First hole band in a continuum model of twisted bilayer WSe₂ at 3°

Take a moiré period of 6.3 nm and a mass of 0.43 mₑ, rounded so that a wave p = (h, j), in reciprocal vectors 60° apart, costs 118|p|² = 118(h² + hj + j²) meV. Summing over g = (1, 0), (−1, 1), (0, −1), and with illustrative couplings, one valley's holes see −30 Σ cos(g·r + 75°) in layer 1 and −30 Σ cos(g·r − 75°) in layer 2. Tunnelling out of layer 2 multiplies by −18 Σ exp(iq·r), over q = (−1/3, −1/3), (2/3, −1/3), (−1/3, 2/3). Bloch vector k has p = k + G + K in layer 1 and k + G − K in layer 2, with K = (1/3, 1/3). G is any reciprocal vector. With bands E₁(k) ≤ E₂(k) ≤ …, bound the first one's width W and the gap Δ = min E₂ − max E₁, and test whether the band is topological.

Bounds not marked as approximate are rounded outwards (lower ones down, upper ones up), scaled squared distances up and margins down. Percentages and bounds on W and Δ come from the printed numbers.

The potential is at least −63.7 and the tunnelling at most 54 in norm, so H ≥ 118|p|² − 117.7. Using that on the waves beyond a cutoff, in the Schur complement, gives a lower matrix to set against Ritz's. At Γ and ±K, combine each wave with its turns by 120°, which takes (1, 0) to (−1, 1), and by 240°, weighted by 1, ωᵐ and ω²ᵐ, with ω = exp(2πi/3). H conserves this rotation index m, and the waves with |p|² ≤ 1/3 give these small matrices:

k | m | layer: diagonal entry | size of coupling | lowest level ≤ | with more waves
Γ | 0 | 1: 118/3 − 30 cos 75° ≈ 31.57; 2: 118/3 − 30 cos 75° ≈ 31.57 | 36 | −4.4 | [−9.8, −9.7]
Γ | 1 | 1: 118/3 − 30 cos 195° ≈ 68.31; 2: 118/3 − 30 cos 195° ≈ 68.31 | 18 | 50.4 | [31.5, 31.6]
Γ | 2 | 1: 118/3 − 30 cos 315° ≈ 18.12; 2: 118/3 − 30 cos 315° ≈ 18.12 | 18 | 0.2 | [−1.6, −1.5]
K | 0 | 1: 118/3 − 30 cos 75° ≈ 31.57; 2: 0 | 18√3 | −19.1 | [−27.7, −27.6]
K | 1 | 1: 118/3 − 30 cos 315° ≈ 18.12 | – | 18.2 | [8.5, 8.6]
K | 2 | 1: 118/3 − 30 cos 195° ≈ 68.31 | – | 68.4 | [44.6, 44.7]

Inversion with the layers swapped gives −K the levels of K, with the same m. In the whole zone |k| ≤ 1/√3, and one lower matrix serves for all levels below 10 if the omitted waves lie higher:

waves | omitted waves at least | upper − lower for E₁ and E₂ at the corners
24 | 118(√(13/3) − 1/√3)² − 117.7 ≈ 149 | up to about 1.2
42 | 118(√(19/3) − 1/√3)² − 117.7 ≈ 326 | up to about 0.020
72 | 118(√(31/3) − 1/√3)² − 117.7 ≈ 703 | up to about 6.0×10⁻⁵

The symmetry k → −k, the rotations and a mirror with complex conjugation leave 1/12 of the zone, a triangle with corners Γ = (0, 0), M = (1/2, 0) and K = (1/3, 1/3). Cut it into cells, and let μ ≤ E₁ be the lower matrix's least eigenvalue. For any point c, μ − 118|k − c|² is concave in k, so its least value at the corners bounds the whole cell. With rounded entries, four triangles give E₁ ≥ −28.6:

corners | μ there | c | 118 × squared distance to c | least difference
Γ, M, (1/6, 1/6) | −9.8, −25.9, −22.3 | (0.39, 0) | 18.0, 1.5, 4.8 | −27.8
(1/6, 1/6), (1/3, 1/12), K | −22.3, −24.9, −27.7 | (0.33, 0.26) | 6.0, 3.7, 0.7 | −28.6
(1/3, 1/12), (5/12, 1/6), K | −24.9, −26.8, −27.7 | (0.33, 0.26) | 3.7, 1.0, 0.7 | −28.6
(1/3, 1/12), M, (5/12, 1/6) | −24.9, −25.9, −26.8 | (0.44, 0.11) | 1.8, 1.1, 0.3 | −27.1

From above, freeze each cell's lowest state at its centre. Its energy is convex in k, so the corners prove E₁ ≤ −6.2:

corners | frozen state's energy there
Γ, (1/4, 0), (1/12, 1/12) | −6.2, −19.0, −14.9
(1/12, 1/12), (1/4, 0), (1/6, 1/6) | −15.0, −19.2, −21.4
(1/6, 1/6), M, K | −20.8, −22.5, −25.5
(1/4, 0), M, (1/6, 1/6) | −19.9, −24.3, −20.0

E₂ is bounded from below like E₁, after adding to the lower matrix a large multiple of the projector on the centre's lowest state, which has rank one. Conversely, E₁ ≤ −27.640 at K, E₁ ≥ −9.745 at Γ and E₂ ≤ −1.512 at Γ, so Δ ≤ 8.233 and W ≥ 17.895. The slack is the distance to that, as a share of it. Now bisect the worst cell repeatedly, each half keeping its parent's bound if that is better. Here the corner values and distances aren't rounded.

triangles, at most | min E₁ ≥ | max E₁ ≤ | min E₂ ≥ | W ≤ | slack | time
4 | −28.4 | −6.2 | −3.7 | 22.2 | 24% | 0.2 s
16 | −27.651 | −9.741 | −1.515 | 17.910 | 0.084% | 0.7 s

So 17.895 ≤ W ≤ 17.910 and 8.226 ≤ Δ ≤ 8.233 meV. The band is isolated, with Δ/W ≥ 0.45, and has m = 0, 0 and 0 at Γ, K and −K. Up to sign, their sum is the Chern number modulo 3, so that is a multiple of 3, perhaps zero.

As the tunnelling varies from its 18 meV, these are the lowest state's m and the least margin by which it lies below the next:

tunnelling | Γ | K | −K
2 | 2, by 2.7 | 0, by 23 | 0, by 23
5 | 2, by 6.7 | 0, by 24 | 0, by 24
12 | 0, by 0.28 | 0, by 29 | 0, by 29
30 | 0, by 23 | 0, by 50 | 0, by 50

So bands 1 and 2 touch at Γ between 5 and 12.